C–H stretches of (E)-prop-1-en-1-ol with 2 quanta

In (E)-prop-1-en-1-ol (SMILES C/C=C/O), with the dihedral C–C–O–H near 0°, take 3 C–H bonds that share their C atom, namely those of the CH₃ group, and no other motion. With Δrᵢ a bond's extension and Morse parameters a = (1.93, 1.96, 1.96) Å⁻¹, let xᵢ = aᵢΔrᵢ ∈ ℝ, pᵢ = −i∂/∂xᵢ and yᵢ = 1 − exp(−xᵢ). Masses, angles and B3LYP/def2-SVP force constants, rounded, give in cm⁻¹

H = 67.5p₁² + 69.7(p₂² + p₃²) − 3.2(p₁p₂ + p₁p₃) − 3.07p₂p₃ + 35700y₁² + 33700(y₂² + y₃²) + 340(y₁y₂ + y₁y₃) + 650y₂y₃.

With eigenvalues E₀ ≤ E₁ ≤ … counted by multiplicity, enclose the cluster E₄ to E₉, in which the bonds share 2 quanta. All claims are about this model, not about experiment.

Bounds, including derived ones and the highest Ritz value, are rounded outwards (lower ones down, upper ones up), and the fraction paid for each cross term is rounded up. Percentages come from the printed numbers.

Uncoupled, the Morse levels are 3104.674(v + ½) − 67.5(v + ½)² for bond 1 and 3065.218(v + ½) − 69.7(v + ½)² for bonds 2, 3. In products of those states the cluster's diagonal energies are 10372.2 for |200⟩; 10464.3 for |110⟩, |101⟩; 10280.8 for |020⟩, |002⟩; 10421.5 for |011⟩. Moving one quantum gives elements such as ⟨200|H|110⟩ = −36.2, ⟨110|H|101⟩ = −17.7, ⟨110|H|020⟩ = −36.1, ⟨110|H|011⟩ = −26.5 and ⟨020|H|011⟩ = −24.1; for harmonic bonds 1 and 2 with a single quantum it would be −1.6·22.49 + 170/22.49 = −28.4, where 22.49 is the geometric mean of √(35700/67.5) and √(33700/69.7). The eigenvalues of this block are the usual local-mode estimate, and are not bounds.

To count levels, pay for each cross term out of its two squares (2|ab| ≤ a² + b²). That leaves (0.952, 0.953, 0.953) of the pᵢ² terms and (0.99, 0.985, 0.985) of the yᵢ² terms, so H is at least a sum of Morse oscillators with levels 3014.061(v + ½) − 64.26(v + ½)² for bond 1 and 2969.791(v + ½) − 66.4241(v + ½)² for bonds 2, 3. It gives E₄ ≥ 9968.5, which is 288 too low. But it has just 10 states with at most 2 quanta, and the lowest of the others, |003⟩, proves E₁₀ ≥ 12539.8.

That is 2049 above the highest Ritz value in those 10 products, 10490.80, so Temple's inequality, with that Ritz vector's variance, gives E₉ ≥ 10485.57. For the other levels it would divide by spacings inside the cluster. Lehmann's method needs only the outer gap: if (H − λ)(H − 12539.8) is negative on a j-dimensional space, then E_(10−j) > λ. The table gives the distance between Lehmann's and Ritz's bounds before rounding, for three levels and for the widest in the cluster, which is also given relative to the cluster's spread of 232.

quanta in the basis | functions | E₀ | E₄ | E₉ | widest | widest/spread | time
≤ 2 | 10 | 0.068 | 7.9 | 5.2 | 7.9 | 3.4% | 40 ms
≤ 4 | 35 | 0.00061 | 1.2 | 0.65 | 1.2 | 0.52% | 70 ms
≤ 6 | 84 | 1.2×10⁻⁵ | 0.017 | 0.012 | 0.017 | 0.0073% | 100 ms
≤ 8 | 165 | 6.2×10⁻⁷ | 0.00051 | 0.00033 | 0.00052 | 0.00022% | 400 ms

The best enclosures are 4565.51569 ≤ E₀ ≤ 4565.51570 and the following. The last column is the Ritz state's weight on products with all quanta in one bond, uncertified.

level | enclosure | block's eigenvalue | which is | weight
E₄ | [10256.8217, 10256.8223] | 10259.79 | too high | 0.86
E₅ | [10272.7863, 10272.7869] | 10275.24 | too high | 0.97
E₆ | [10346.9982, 10346.9987] | 10349.63 | too high | 0.84
E₇ | [10418.1771, 10418.1777] | 10420.26 | too high | 0.17
E₈ | [10486.5456, 10486.5460] | 10488.34 | too high | 0.03
E₉ | [10488.9382, 10488.9386] | 10490.64 | too high | 0.14

The same calculation encloses the lower clusters. The lowest 3 levels of a cluster span [97.845, 97.846] with 1 quantum and [90.175, 90.177] with 2. So for these C–H bonds the span provably shrinks from 1 to 2 quanta.

Gaps and ratios use the printed bounds unless stated. Intermediate decimals and uncertified values are each rounded from full precision.